Diffusion coefficient of a lattice gas whose particles have two internal states

Each site of an infinite chain is empty (0) or holds one particle, in state X or Y. Strings of adjacent sites change at these rates, which add where two rules make the same change:
X0 ⇌ 0X: 4 both ways
X ⇌ Y: 1/2 forward, 1/4 back
XY ⇌ YY: 1 forward, 1/2 back
YX ⇌ YY: 1 forward, 1/2 back
In equilibrium the sites are independent, and 0, X, Y have probabilities 1/2, 1/6, 1/3. Particles are conserved, so there is no gap: if nothing else is conserved, hydrodynamics predicts that a wave of small wave number k relaxes at the rate Dk². Bound the Green–Kubo coefficient D.

Bounds are rounded outwards (lower ones down, upper ones up). Percentages come from the printed bounds, and the one after “at least” is rounded down.

The density is 1/2, and the particle number's variance per site is χ = 1/4. By the Varadhan–Spohn formula, Dχ is the infimum of ΣPc(d + δG)². The sum is over the forward moves, of probability P, rate c and particle displacement d, and δG is the change in any weighted count G of local patterns. G = 0 gives Dχ ≤ (1/12)(4) = 1/3, so D ≤ 4/3.

Upper bounds. Let N count a pattern, with * for any site. Scaling one count optimally removes b²/A, where b = ΣPc·d·δG and A = ΣPc·δG². For G = N(XY) − N(YX), the flux Pc splits by (d, δG), apart from (0, 0), as (0, −1): 7/144, (0, 1): 7/144, (1, 0): 4/27, (1, 1): 4/27, (1, 2): 1/27. The distinct gains from a pattern of up to 3 sites that contains no 0, alone or less its mirror image:
G | b | A | D ≤
N(XY) | 1/9 | 5/24 | 1.097
N(XXY) | 1/54 | 19/486 | 1.299
N(XYY) | 1/27 | 85/972 | 1.271
N(XY) − N(YX) | 2/9 | 85/216 | 0.8314
N(XXY) − N(YXX) | 1/27 | 475/7776 | 1.244
N(XYY) − N(YYX) | 2/27 | 313/1944 | 1.198
Together, N(XY) − N(YX), N(X*Y) − N(Y*X) and N(XYY) − N(YYX) have A = [[765,−288,273], [−288,765,99], [273,99,313]]/1944 and b = (2/9, 0, 2/27). The weights −A⁻¹b = (−0.843, −0.368, 0.392) remove b·A⁻¹b, and give D ≤ 0.7001.

Lower bounds. Take other reversible rates a, of either sign, on the same moves, such that forward minus backward rates in a window equal h(window less its last site) − h(window less its first). Then ΣPa·δG = 0 for every G, and Cauchy–Schwarz gives Dχ ≥ (ΣPad)²/Σ(Pa²/c).
With each rule padded to 2 sites (an odd extra site goes on the right), take a = 1 for X0→0X (c = 4), 1 for XY→YY (c = 3/2), −1 for YX→YY (c = 1), and otherwise 0. Here c counts only the rules as padded. Then h = [X], where brackets test a pattern. So Dχ ≥ (1/12)²/(49/432), and D ≥ 12/49.
With each rule padded to 3 sites (an odd extra site goes on the right), take a = 14 for X00→0X0 (c = 4), 14 for X0X→0XX (c = 4), 14 for X0Y→0XY (c = 4), 6 for 0XX→0YX (c = 1/2), 6 for 0XY→0YY (c = 1/2), −6 for XX0→XY0 (c = 1/2), −11 for YX0→YY0 (c = 3/2), −5 for YXX→YYX (c = 3/2), −5 for YXY→YYY (c = 3/2), 5 for XY0→YY0 (c = 1), 5 for XYX→YYX (c = 1), 5 for XYY→YYY (c = 1), and otherwise 0. Here c counts only the rules as padded. Then h = 14[X*] − 6[XX] − 6[XY] + 3[YX] + 3[YY]. So Dχ ≥ (7/6)²/(1315/108), and D ≥ 0.4471.

Optimizing over all patterns, or all such rates, within a window:
sites | independent choices of a | D ≥ | D ≤ | seconds
2 | 1 | 0.2448 | 0.8314 | <0.01
3 | 3 | 0.4472 | 0.6998 | 0.01
4 | 10 | 0.5159 | 0.6595 | 0.06
5 | 28 | 0.5864 | 0.6474 | 0.7
6 | 87 | 0.6010 | – | 1

So 0.6010 ≤ D ≤ 0.6474, a width of 7.2% of the upper bound. The uncorrelated estimate G = 0 is too high by at least 105%. With the same rates at other densities (a on 5 sites, G on 4):
density | bound from G = 0 | D ≥ | D ≤
1/10 | 1.334 | 1.085 | 1.146
1/4 | 1.334 | 0.8371 | 0.9238
3/4 | 1.334 | 0.4305 | 0.4777
9/10 | 1.334 | 0.3604 | 0.3938